Blume–Capel model on the diamond lattice, with J₁, J₂ and D

The infinite diamond lattice has sites (0,0,0), (1,1,1), repeated with periods (2,2,0), (2,0,2) and (0,2,2), with metric R² = x² + y² + z². Each site has a spin S = 0 or ±1, and H = Σ J SᵢSⱼ + Σ D Sᵢ², counting each pair once, with couplings labelled by symmetry class.

class | R² | example | pairs per site
1 | 3 | (0,0,0) to (1,1,1) | 2
2 | 8 | (0,0,0) to (2,2,0) | 6

Bound the ground-state energy per site, E₀, for (J₁, J₂, D) = (5, 1, 6), (−5, 3, 4), (3, 1, 1), (2, 1, 2), (−5, 1, 4), (2, 2, −1) and (6, 1, 6).

With spatial averages Q = ⟨S²⟩ and C = ⟨SᵢSⱼ⟩, the energy per site is E = 2J₁C₁ + 6J₂C₂ + DQ. An inequality that holds in every state of a small cluster can be averaged over all the cluster's symmetry images. That makes it a linear constraint on these moments in any configuration, periodic or not. Below, a, b, c, … are the values on a cluster's sites, in order, and brackets give the classes of their pairs. Each step adds a constraint that the last optimum violates, and minimizes E again. The steps were picked from a wider search, with the final certificate known.

For (5, 1, 6), E = 6Q + 10C₁ + 6C₂. Term by term, E ≥ −16 at the moments (Q, C₁, C₂) = (0, −1, −1).
On the pair a (0,0,0), b (1,1,1) [in class 1], a² + b² + 2ab ≥ 0 in all 3² states, so L₁ = Q + C₁ ≥ 0. It was −1 at the last optimum; now linear programming gives E ≥ −10 at (1, −1, −1).
On the triangle a (0,0,0), b (2,2,0), c (1,1,1) [ac, bc in class 1; ab in 2], a² + b² + 2c² + 2ab + 3ac + 3bc ≥ 0 in all 3³ states, so L₂ = 2Q + 3C₁ + C₂ ≥ 0. It was −2; now E ≥ −10/3 at (1, −1/3, −1).
On (2,−2,0), (0,0,0), (2,0,2) [all pairs in class 2], ab + ac + bc ≥ −1 in all 3³ states, so L₃ = 1 + 3C₂ ≥ 0. It was −2; now E ≥ −14/9 at (1, −5/9, −1/3).
On the sites of L₂, ab + ac + bc ≥ −1 in all 3³ states, so L₄ = 1 + 2C₁ + C₂ ≥ 0. It was −4/9; now E ≥ −4/3 at (2/3, −1/3, −1/3).
On the tetrahedron a (0,0,0), b (2,2,0), c (1,1,1), d (2,0,2), add these lines, whose means follow the arrows:
  2c² + a² + b² + d² → 5Q
  3(ac + bc + cd) → 9C₁
  2(ab + ad + bd) → 6C₂
Over 3⁴ states the least sum is 0, so L₅ = 5Q + 9C₁ + 6C₂ ≥ 0. It was −5/3; now E ≥ 0 at (0, 0, 0).
The certificate is E = L₁ + L₅, in which no term is negative. From above, a search of periodic cells suggests S = 0 everywhere. Per cell SᵢSⱼ sums to 0 over 4 and 0 over 12 pairs, which matches the optimum, so E₀ = 0.
Relative to the ordering energy (a uniformly random configuration’s energy minus this one’s), 4, the gap went 400%, 250%, 83%, 39%, 33%, 0, and dropping one constraint reopens it to 33% (L₅). Dropping just L₁ costs nothing. For general couplings the multipliers are 2J₁ − 9J₂ on L₁, J₂ on L₅ and 4J₂ + D − 2J₁ on Q. Varying J₂ alone, the proof holds for 1 ≤ J₂ ≤ 10/9.

For (−5, 3, 4), E = 4Q − 10C₁ + 18C₂. With L₁ to L₅, E ≥ −16 at (0, 1, −1/3).
On the sites of L₁, the integer N = b−a has ⟨N⟩ = 0 and ⟨N²⟩ = 2Q − 2C₁, so N(N−1) ≥ 0 gives L₆ = Q − C₁ ≥ 0. It was −1; now E ≥ −12 at (1, 1, −1/3).
On the sites of L₂, (2c−a−b)(2c−a−b−1) ≥ 0 gives L₇ = 3Q − 4C₁ + C₂ ≥ 0. It was −4/3; now E ≥ −26/3 at (1, 2/3, −1/3).
On the centred tetrahedron a (0,0,0), b (2,2,0), c (1,1,1), d (2,0,2), e (0,2,2), add:
  a² + b² + d² + e² → 4Q
  −(ac + bc + cd + ce) → −4C₁
  2(ab + ad + ae + bd + be + de) → 12C₂
Over 3⁵ states the least sum is 0, so L₈ = Q − C₁ + 3C₂ ≥ 0. It was −2/3; now E ≥ −54/11 at (1, 8/11, −1/11).
On the sites of L₈, add:
  −(ac + bc + cd + ce) → −4C₁
  ab + ad + ae + bd + be + de → 6C₂
Over 3⁵ states the least sum is −2, so L₉ = 1 − 2C₁ + 3C₂ ≥ 0. It was −8/11; now E ≥ −54/19 at (11/19, 8/19, −1/19).
On the sites of L₈, add:
  2c² + a² + b² + d² + e² → 6Q
  −3(ac + bc + cd + ce) → −12C₁
  2(ab + ad + ae + bd + be + de) → 12C₂
Over 3⁵ states the least sum is 0, so L₁₀ = Q − 2C₁ + 2C₂ ≥ 0. It was −7/19; now E ≥ −12/5 at (4/5, 1/5, −1/5).
The certificate is E + 12/5 = (14/5)L₈ + (12/5)L₉ + (6/5)L₁₀. Take S = 0 where 2x + z ≡ 0, 5 mod 10; S = −1 for 1, 2, 8, 9; otherwise S = +1 (10-site cell). Per cell SᵢSⱼ sums to 4 over 20 and −12 over 60 pairs, which matches the optimum, so E₀ = −12/5.
Relative to the ordering energy, 8/3 + 12/5 = 76/15, the gap went 268%, 189%, 124%, 50%, 8.7%, 0, and dropping one constraint reopens it to 18% (L₈), 12% (L₉) or 8.7% (L₁₀). The simpler choice of S = −1 where y ≡ 0, 3 mod 4; otherwise S = +1 (4-site cell) has moments (1, 0, −1/3), so the certificate's nonzero term is L₁₀ = 1/3, and it lies (6/5)·(1/3) = 2/5 above the lower bound.

For (3, 1, 1), E = Q + 6C₁ + 6C₂. With L₁ to L₁₀, E ≥ −3 at (1, −1/3, −1/3).
On the sites of L₈, add:
  2c² + a² + b² + d² + e² → 6Q
  3(ac + bc + cd + ce) → 12C₁
  2(ab + ad + ae + bd + be + de) → 12C₂
Over 3⁵ states the least sum is 0, so L₁₁ = Q + 2C₁ + 2C₂ ≥ 0. It was −1/3; now E ≥ −2 at (1, −1/2, 0).
The certificate is E + 2 = 3L₁₁ + 2(1 − Q). Take S = −1 where x + y − z ≡ 0, 5 mod 8; otherwise S = +1 (4-site cell). Per cell SᵢSⱼ sums to −4 over 8 and 0 over 24 pairs, which matches the optimum, so E₀ = −2.
Relative to the ordering energy, 2/3 + 2 = 8/3, the gap went 38%, 0, and dropping one constraint reopens it to 38% (L₁₁). For general couplings the multipliers are 2J₁ − 6J₂ on L₄, 6J₂ − J₁ on L₁₁ and 6J₂ − J₁ − D on (1 − Q). Varying D alone, the proof holds for D ≤ 3. Above 3 the structure is beaten by S = 0 everywhere, with moments (0, 0, 0).

For (2, 1, 2), E = 2Q + 4C₁ + 6C₂. With L₁ to L₁₁, E ≥ −2/3 at (8/9, −1/9, −1/3).
On the sites of L₈, add:
  a² + b² + d² + e² → 4Q
  ac + bc + cd + ce → 4C₁
  2(ab + ad + ae + bd + be + de) → 12C₂
Over 3⁵ states the least sum is 0, so L₁₂ = Q + C₁ + 3C₂ ≥ 0. It was −2/9; now E ≥ −1/2 at (1, −1/4, −1/4).
On the sites of L₈, add:
  ac + bc + cd + ce → 4C₁
  ab + ad + ae + bd + be + de → 6C₂
Over 3⁵ states the least sum is −2, so L₁₃ = 1 + 2C₁ + 3C₂ ≥ 0. It was −1/4; now E ≥ −2/5 at (4/5, −1/5, −1/5).
The certificate is E + 2/5 = (6/5)L₁₁ + (4/5)L₁₂ + (2/5)L₁₃. Take S = 0 where 2x + z ≡ 0 mod 5; S = −1 for 2, 4; otherwise S = +1 (10-site cell). Per cell SᵢSⱼ sums to −4 over 20 and −12 over 60 pairs, which matches the optimum, so E₀ = −2/5.
Relative to the ordering energy, 4/3 + 2/5 = 26/15, the gap went 15%, 5.8%, 0, and dropping one constraint reopens it to 12% (L₁₁), 8.4% (L₁₂) or 5.8% (L₁₃). As C₁ = −1/5 + (3/5)L₁₁ − (3/5)L₁₂ + (1/5)L₁₃, any configuration within ε of E₀ has −1/5 − (3/4)ε ≤ C₁ ≤ −1/5 + (1/2)ε.

For (−5, 1, 4), E = 4Q − 10C₁ + 6C₂. With L₁ to L₁₃, E ≥ −7/3 at (1, 5/6, 1/3).
On the sites of L₂, ab − ac − bc ≥ −1 in all 3³ states, so L₁₄ = 1 − 2C₁ + C₂ ≥ 0. It was −1/3; now E ≥ −7/4 at (3/4, 5/8, 1/4).
On the sites of L₂, a² + b² + 2c² + 2ab − 3ac − 3bc ≥ 0 in all 3³ states, so L₁₅ = 2Q − 3C₁ + C₂ ≥ 0. It was −1/8; now E ≥ −8/5 at (4/5, 3/5, 1/5).
On the sites of L₈, add:
  6c² + a² + b² + d² + e² → 10Q
  −5(ac + bc + cd + ce) → −20C₁
  2(ab + ad + ae + bd + be + de) → 12C₂
Over 3⁵ states the least sum is 0, so L₁₆ = 5Q − 10C₁ + 6C₂ ≥ 0. It was −4/5; now E ≥ −1 at (1, 1/2, 0).
The certificate is E + 1 = (1/10)L₉ + (9/10)L₁₄ + (4/5)L₁₆. Take S = −1 where x + y − z ≡ 0, 1 mod 8; otherwise S = +1 (4-site cell). Per cell SᵢSⱼ sums to 4 over 8 and 0 over 24 pairs, which matches the optimum, so E₀ = −1.
Relative to the ordering energy, 8/3 + 1 = 11/3, the gap went 36%, 20%, 16%, 0, and dropping one constraint reopens it to 16% (L₁₆). Dropping just L₉ or L₁₄ costs nothing. The simpler choice of S = 0 everywhere has moments (0, 0, 0), so the certificate's nonzero terms are L₉ = 1 and L₁₄ = 1, and it lies (1/10)·1 + (9/10)·1 = 1 above the lower bound.

For (2, 2, −1), E = −Q + 4C₁ + 12C₂. With L₁ to L₁₆, E ≥ −5 at (1, 0, −1/3).
The certificate is E + 5 = L₉ + 3L₁₃ + (1 − Q). Take S = −1 where y ≡ 0, 3 mod 4; otherwise S = +1 (4-site cell). Per cell SᵢSⱼ sums to 0 over 8 and −8 over 24 pairs, which matches the optimum, so E₀ = −5.
As C₁ = −(1/4)L₉ + (1/4)L₁₃, any configuration within ε of E₀ has −(1/4)ε ≤ C₁ ≤ (1/12)ε.

For (6, 1, 6), E = 6Q + 12C₁ + 6C₂. With L₁ to L₁₆, E ≥ −12/11 at (9/11, −7/11, 3/11).
On the sites of L₈, add:
  6c² + a² + b² + d² + e² → 10Q
  5(ac + bc + cd + ce) → 20C₁
  2(ab + ad + ae + bd + be + de) → 12C₂
Over 3⁵ states the least sum is 0, so L₁₇ = 5Q + 10C₁ + 6C₂ ≥ 0. It was −7/11; now E ≥ −2/3 at (8/9, −7/9, 5/9).
On the sites of L₈, add:
  12c² + a² + b² + d² + e² → 16Q
  7(ac + bc + cd + ce) → 28C₁
  2(ab + ad + ae + bd + be + de) → 12C₂
Over 3⁵ states the least sum is 0, so L₁₈ = 4Q + 7C₁ + 3C₂ ≥ 0. It was −2/9; now E ≥ −6/13 at (12/13, −9/13, 5/13).
On a cluster of 11 sites, optimized weights (not listed), checked on all 3¹¹ states, give L₁₉ = 10 + 77Q + 162C₁ + 75C₂ ≥ 0. It was −29/13; now E ≥ −20/53 at (40/53, −30/53, 50/159).
The certificate is E + 20/53 = (20/53)L₁₇ + (16/53)L₁₈ + (2/53)L₁₉. Take S = −1 where 5x + z ≡ 0, 2 mod 12; S = +1 for 6, 8; otherwise S = 0 (12-site cell). Per cell SᵢSⱼ sums to −12 over 24 and 20 over 72 pairs, and the moments are (2/3, −1/2, 5/18), so −20/53 ≤ E₀ ≤ −1/3. The gap, (2/53)·(7/6) = 7/159, comes from L₁₉ = 7/6. The search did not close it.
Relative to the ordering energy, 4 + 1/3 = 13/3, the gap went 17%, 7.7%, 3.0%, 1.0%, and dropping one constraint widens it to 3.9% (L₁₇), 2.0% (L₁₈) or 3.0% (L₁₉). The simpler choice of S = −1 where x ≡ 1 mod 2; otherwise S = +1 (2-site cell) has moments (1, −1, 1), so the certificate's nonzero term is L₁₇ = 1, and it lies (20/53)·1 = 20/53 above the lower bound.

The searches whose results were kept took 0.9 s.